Sums of squares for a spin-½ chain with XXZ, ZZX and XZ terms

Each site n ∈ ℤ has a spin ½, with Pauli matrices Xₙ, Yₙ, Zₙ, and

H = Σₙ [XₙXₙ₊₁Zₙ₊₂ + ZₙZₙ₊₁Xₙ₊₂ + 0.5 XₙZₙ₊₁].

Bound the ground-state energy per site, e, by writing H as a constant plus squares.

Bounds are rounded outwards (lower ones down, upper ones up), but values after ≈ are rounded to the nearest. Gaps come from the printed numbers.

Term by term, e ≥ −2.5. Anticommuting terms do better, with a term shared among its translates where that helps: (0.5X₁X₂Z₃ + Z₁Z₂X₃ + 0.5X₁Z₂ + 0.5X₂X₃Z₄)² = 1.75, so e ≥ −√1.75 ≥ −1.323.

A square A†A has a nonnegative mean, and a Pauli string's lies in [−1, 1]. Write ≃ for equality once summed over translates.
A = 11 + 6X₁Z₂ + 5X₁X₂Z₃ + 6Z₁Z₂X₃ + 5X₂X₃Z₄ has A†A = 243 + 132X₁Z₂ + 110X₁X₂Z₃ + 132Z₁Z₂X₃ + 110X₂X₃Z₄ ≃ 243 + 132X₁Z₂ + 220X₁X₂Z₃ + 132Z₁Z₂X₃.
B = 2 + Z₁Z₂X₃ + X₂X₃Z₄ + Z₂Z₃X₄ + Z₃Z₄X₅ has B†B = 8 + 4Z₁Z₂X₃ + 4X₂X₃Z₄ + 4Z₂Z₃X₄ + 4Z₃Z₄X₅ ≃ 8 + 4X₁X₂Z₃ + 12Z₁Z₂X₃.
The summand of H is then ≃ (1/264) A†A + (1/24) B†B − 331/264, so e ≥ −331/264 ≈ −1.2538.

Matrix-product states of bond dimension χ give e ≤ −0.94199 (χ = 2), −0.998 (χ = 4), −1.011 (χ = 8), −1.014 (χ = 16) and −1.015 (χ = 32). From its unrounded means, the best has ⟨A†A⟩ = 46 and ⟨B†B⟩ = 1.55. With their weights these contribute 0.174 + 0.065 = 0.239, which up to rounding is its excess over −331/264. The best product state found has −0.838, which puts the correlation energy at about 0.177. Gaps to −1.015 below are fractions of that.

A semidefinite program finds the best squares built from all strings, of limited length, in a window of sites, with leftover terms of H bounded by their size:

most factors | most sites spanned | window | strings | e ≥ | gap | time
1 | 1 | 4 | 13 | −2.5 | 839% | 0.02 s
1 | 1 | 12 | 37 | −2.5 | 839% | 0.03 s
2 | 2 | 4 | 40 | −1.484 | 265% | 0.04 s
2 | 2 | 10 | 112 | −1.479 | 262% | 0.4 s
2 | 3 | 6 | 100 | −1.222 | 117% | 0.3 s
3 | 3 | 4 | 112 | −1.200 | 105% | 0.2 s
3 | 3 | 6 | 208 | −1.082 | 38% | 3 s
2 | 3 | 10 | 184 | −1.218 | 115% | 3 s

So −1.082 ≤ e ≤ −1.015. The lower bound comes from the row (3, 3, 6), by a separate certificate that is not printed.

uncertified mean | best row's optimum | trial state
XₙXₙ₊₁Zₙ₊₂ | −0.400 | −0.355
ZₙZₙ₊₁Xₙ₊₂ | −0.468 | −0.419
XₙZₙ₊₁ | −0.427 | −0.482